Order of two Bloch levels at k = (1/2, 1/2) in a centred rectangular lattice with plane group c2mm

A particle in the infinite continuum has H = −∇² + V, with

V = −3 C₁ − C₂ + 2 C₃
C₁ = cos x cos y
C₂ = cos 2x
C₃ = cos 3x cos y

The coordinates are the phases bᵢ·r of the conventional cell's reciprocal basis, so ∇² = ∂x² + 2∂y², with energies in units of ħ²b₁²/2m. Reciprocal vectors G = (h, j) have integer entries with h + j even, and |G|² = h² + 2j².

At Bloch vector k = (1/2, 1/2), sector A is even under (x, y) → (−x, −y). Sector B is odd under (−x, −y). Bound their lowest levels, E_A and E_B, and Δ = E_B − E_A.

Bounds are rounded outwards (lower ones down, upper ones up). Percentages, and bounds on Δ for this V, come from the printed numbers.

Term by term V ≥ −(3×1 + 1×1 + 2×1) = −6, and subdividing the cell proves V ≥ v = −3.54.

Sector A has symmetrized waves of kinetic energy 0.75, 2.75, 4.75, …, of which ten are needed.

function | kinetic energy t | mean square
f₁ = cos(x/2 + y/2) | 0.75 | 1/2
f₂ = cos(3x/2 − y/2) | 2.75 | 1/2
f₃ = cos(x/2 − 3y/2) | 4.75 | 1/2
f₄ = cos(5x/2 + y/2) | 6.75 | 1/2
f₅ = cos(3x/2 + 3y/2) | 6.75 | 1/2
f₆ = cos(5x/2 − 3y/2) | 10.75 | 1/2
f₇ = cos(7x/2 − y/2) | 12.75 | 1/2
f₈ = cos(7x/2 + 3y/2) | 16.75 | 1/2
f₉ = cos(9x/2 + y/2) | 20.75 | 1/2
f₁₀ = cos(9x/2 − 3y/2) | 24.75 | 1/2

C₁f₁ = (1/4) f₁ + (1/4) f₂ + (1/4) f₃ + (1/4) f₅
C₂f₁ = (1/2) f₂ + (1/2) f₄
C₃f₁ = (1/4) f₄ + (1/4) f₆ + (1/4) f₇ + (1/4) f₈
Vf₁ = −0.75 f₁ − 1.25 f₂ − 0.75 f₃ − 0.75 f₅ + 0.5 f₆ + 0.5 f₇ + 0.5 f₈
C₁f₂ = (1/4) f₁ + (1/4) f₃ + (1/4) f₄ + (1/4) f₆
C₂f₂ = (1/2) f₁ + (1/2) f₇
C₃f₂ = (1/4) f₂ + (1/4) f₅ + (1/4) f₉ + (1/4) f₁₀
Vf₂ = −1.25 f₁ + 0.5 f₂ − 0.75 f₃ − 0.75 f₄ + 0.5 f₅ − 0.75 f₆ − 0.5 f₇ + 0.5 f₉ + 0.5 f₁₀

So f₁ has energy θ = 0.75 − 0.75 = 0, and squared couplings (after normalization) w₂ = 1.25² = 1.5625, w₃ = 0.75² = 0.5625, w₅ = 0.75² = 0.5625, w₆ = 0.5² = 0.25, w₇ = 0.5² = 0.25 and w₈ = 0.5² = 0.25. Orthogonal to f₁ and f₂, H ≥ t + v ≥ 4.75 − 3.54 = 1.21. So E = −0.97 is a lower bound if the Schur complement of H − E on f₁ and f₂ is nonnegative. Each other function lowers that by at most the product of its couplings over t + v − E, which leaves 1/2 × [[a, b], [b, c]], with
a = 0.97 − 0.5625/2.18 − 0.5625/4.18 − 0.25/8.18 − 0.25/10.18 − 0.25/14.18 ≥ 0.504
c = 4.22 − 0.5625/2.18 − 0.8125/4.18 − 0.5625/8.18 − 0.25/10.18 − 0.25/18.18 − 0.25/22.18 ≥ 3.649
|b| = |−1.25 − 0.5625/2.18 + 0.375/4.18 + 0.375/8.18 + 0.25/10.18| ≤ 1.348
As a > 0 and ac ≥ b², E_A ≥ −0.97. From above, f₁ + u f₂ has energy (−2.5 u + 3.25 u²)/(1 + u²), and u = 0.34 gives E_A ≤ −0.42.

Sector B starts at t = 0.75, 2.75, 4.75, …, of which eleven are needed.

function | t | mean square
g₁ = sin(x/2 + y/2) | 0.75 | 1/2
g₂ = sin(3x/2 − y/2) | 2.75 | 1/2
g₃ = sin(x/2 − 3y/2) | 4.75 | 1/2
g₄ = sin(5x/2 + y/2) | 6.75 | 1/2
g₅ = sin(3x/2 + 3y/2) | 6.75 | 1/2
g₆ = sin(5x/2 − 3y/2) | 10.75 | 1/2
g₇ = sin(7x/2 − y/2) | 12.75 | 1/2
g₈ = sin(7x/2 + 3y/2) | 16.75 | 1/2
g₉ = sin(9x/2 + y/2) | 20.75 | 1/2
g₁₀ = sin(11x/2 − y/2) | 30.75 | 1/2
g₁₁ = sin(11x/2 + 3y/2) | 34.75 | 1/2

C₁g₁ = −(1/4) g₁ + (1/4) g₂ − (1/4) g₃ + (1/4) g₅
C₂g₁ = −(1/2) g₂ + (1/2) g₄
C₃g₁ = −(1/4) g₄ − (1/4) g₆ + (1/4) g₇ + (1/4) g₈
Vg₁ = 0.75 g₁ − 0.25 g₂ + 0.75 g₃ − g₄ − 0.75 g₅ − 0.5 g₆ + 0.5 g₇ + 0.5 g₈
C₁g₄ = (1/4) g₂ + (1/4) g₅ + (1/4) g₇ + (1/4) g₈
C₂g₄ = (1/2) g₁ + (1/2) g₉
C₃g₄ = −(1/4) g₁ − (1/4) g₃ + (1/4) g₁₀ + (1/4) g₁₁
Vg₄ = −g₁ − 0.75 g₂ − 0.5 g₃ − 0.75 g₅ − 0.75 g₇ − 0.75 g₈ − 0.5 g₉ + 0.5 g₁₀ + 0.5 g₁₁

Here θ = 0.75 + 0.75 = 1.5, and w₂ = 0.25² = 0.0625, w₃ = 0.75² = 0.5625, w₄ = 1² = 1, w₅ = 0.75² = 0.5625, w₆ = 0.5² = 0.25, w₇ = 0.5² = 0.25 and w₈ = 0.5² = 0.25. Keeping g₁ and g₄, with E = −0.94 below 2.75 − 3.54:
a = 2.44 − 0.0625/0.15 − 0.5625/2.15 − 0.5625/4.15 − 0.25/8.15 − 0.25/10.15 − 0.25/14.15 ≥ 1.553
c = 7.69 − 0.5625/0.15 − 0.25/2.15 − 0.5625/4.15 − 0.5625/10.15 − 0.5625/14.15 − 0.25/18.15 − 0.25/28.15 − 0.25/32.15 ≥ 3.562
|b| = |−1 − 0.1875/0.15 + 0.375/2.15 − 0.5625/4.15 + 0.375/10.15 + 0.375/14.15| ≤ 2.148
As a > 0 and ac ≥ b², E_B ≥ −0.94. From above, g₁ + u g₄ has energy (1.5 − 2 u + 6.75 u²)/(1 + u²), and u = 0.18 gives E_B ≤ 1.32.

So far −0.52 ≤ Δ ≤ 2.29, which leaves the order open. Now let P project on a sector's n functions of least kinetic energy, listed above or not. Ritz's upper bound ignores the rest. Schur's lower bound keeps the couplings to them, but lowers V to −3.54 among them. Aronszajn's lowers W = V + 3.54 ≥ 0 to WP(PWP)⁻¹PW, and also bounds the second level, which Temple's inequality needs.

sector | n | Ritz (upper) | Schur | Aronszajn | Temple | (upper − best lower)/splitting | time
A | 1 | 0.00 | −1.85 | −1.42 | −8.72 | 90% | 3 ms
A | 3 | −0.59 | −0.75 | −0.73 | −0.89 | 8.9% | 5 ms
A | 8 | −0.670 | −0.688 | −0.687 | −0.740 | 1.1% | 5 ms
A | 18 | −0.68467 | −0.68486 | −0.68486 | −0.68619 | 0.012% | 6 ms
A | 40 | −0.68483932 | −0.68483939 | −0.68483939 | −0.68484048 | 4.4×10⁻⁶% | 7 ms
B | 1 | 1.50 | −0.83 | −0.81 | no bound | 147% | 4 ms
B | 3 | 1.33 | 0.47 | 0.64 | −4.25 | 44% | 4 ms
B | 8 | 0.8994 | 0.8905 | 0.8907 | 0.7386 | 0.55% | 4 ms
B | 18 | 0.89261 | 0.89175 | 0.89177 | 0.86513 | 0.053% | 4 ms
B | 40 | 0.89182664 | 0.89182615 | 0.89182615 | 0.89178943 | 3.1×10⁻⁵% | 7 ms

Hence 1.57666547 ≤ Δ ≤ 1.57666603, and A is lower. Among all the levels at this k (uncertified), E_A is band 1 and E_B is band 2.

First-order perturbation theory gives Δ = 1.5. Second order gives 0 − 1.5625/2 − 0.5625/4 − 0.5625/6 − 0.25/10 − 0.25/12 − 0.25/16 ≈ −1.0771 for A, which is provably too low, by about 25% of |Δ|. For B it gives 1.5 − 0.0625/2 − 0.5625/4 − 1.5625/6 − 0.25/10 − 0.25/12 − 0.25/16 ≈ 1.0063, which is provably too high, by about 7.3% of |Δ|.

With λV in place of V, the two unrounded second-order sums predict Δ ≈ 1.5 λ + 0.5833 λ².

λ | predicted | certified Δ
−1 | −0.917 | [−0.696, −0.695]
0.25 | 0.411 | [0.402, 0.403]
0.5 | 0.896 | [0.827, 0.828]
1 | 2.08 | [1.57, 1.58]
2 | 5.33 | [2.14, 2.15]
4 | 15.3 | [2.08, 2.09]